Extinction rate of branching run-and-tumble particles

Each site of an infinite chain is empty (0) or holds a particle (moving right, R, or left, L). Strings of adjacent sites change as follows:
R → 0 and L → 0 at rate 1 each
R0 → 0R and 0L → L0 at rate 1 each
R → L and L → R at rate 1 each
R0 → RR and 0L → LL at rate 0.5 each
Bound the gap α above the empty state: the supremum of the rates at which the mean particle number decays exponentially from every finite start.

Bounds are rounded outwards (lower ones down, upper ones up). Percentages come from the printed bounds.

Let [w] count the occurrences of a pattern w, with * for any site, and let a prime denote the expected rate of change. Empty sites can be eliminated, as in [R0] = [R] − [RL] − [RR]. Then
[L]′ = −1.5[L] + [R] − 0.5[LL] − 0.5[RL]
[R]′ = [L] − 1.5[R] − 0.5[RL] − 0.5[RR]
[LL]′ = 0.5[L] − 5.5[LL] + [LR] + 0.5[RL] + 1.5[L*L] − 0.5[LLL] − 1.5[LRL] + [RLL]
[RL]′ = [LL] − 4[RL] + [RR] + 3[R*L] − 3[RLL] − 3[RRL]
[RR]′ = 0.5[R] + [LR] + 0.5[RL] − 5.5[RR] + 1.5[R*R] − 1.5[RLR] + [RRL] − 0.5[RRR]

Lower bounds. These equations need not close. It is enough to find a combination F, at least a multiple of the particle number, with F′ ≤ −γF in every finite configuration; then α ≥ γ.
- F = [L] + [R] has F′ = −0.5[L] − 0.5[R] − 0.5[LL] − [RL] − 0.5[RR]. On the configurations R, L, RR, RL, LR, LL, −F′/F is 0.50, 0.50, 0.75, 1.00, 0.50, 0.75. In general −F′ − 0.5F = 0.5[RR] + [RL] + 0.5[LL] ≥ 0, so α ≥ 0.5.
- F = 6[L] + 6[R] − [LL] − 2[RL] − [RR] = 5[R] + 5[L] + [0L] + [R0] has F′ = −3.5[L] − 3.5[R] + 0.5[LL] − 2[LR] + [RL] + 0.5[RR] − 1.5[L*L] + 0.5[LLL] + 1.5[LRL] − 6[R*L] − 1.5[R*R] + 5[RLL] + 1.5[RLR] + 5[RRL] + 0.5[RRR]. On the configurations R, L, RR, RL, LR, LL, −F′/F is 0.58, 0.58, 0.59, 0.60, 0.75, 0.59. In general −F′ − 0.58F = 0.02[R] + 0.02[L] + 0.08[RR] + 0.16[RL] + 2[LR] + 0.08[LL] + 1.5[R0R] + 6[R0L] + [RRR] + [RRL] + [RLL] + 1.5[L0L] + [LLL] ≥ 0, so α ≥ 0.58.

Upper bounds. Ending the process once its particles span more than 2 sites only speeds the decay. The shapes R, L, RR, RL, LR, LL then have the generator G = [[−2.5,1,0.5,0,0,0], [1,−2.5,0,0,0,0.5], [2,0,−5.5,1,1,0], [1,1,1,−4,0,1], [1,1,1,0,−7,1], [0,2,0,1,1,−5.5]]. The vector f = (8, 8, 7, 10, 5, 7) has −Gf = (8.5, 8.5, 7.5, 10, 5, 7.5) ≤ 1.08f, so α ≤ 1.08. Widths 1, 2, 3, 5, 7 with f optimized give 1.50, 1.06, 0.859, 0.708, 0.656 (the last in 2 s).

An F with F′ ≥ −γF likewise gives α ≤ γ. Linear programs over the patterns up to each length, verified in integers, give:
length | α ≥ | α ≤ | seconds
1 | 0.500 | 1.00 | 0.2
2 | 0.593 | 0.845 | 0.2
3 | 0.612 | 0.756 | 0.3
4 | 0.617 | 0.704 | 0.8
5 | 0.619 | 0.672 | 7

So 0.619 ≤ α ≤ 0.656, a width of 5.6% of the upper bound. Counts of single sites reach 76% of the upper bound.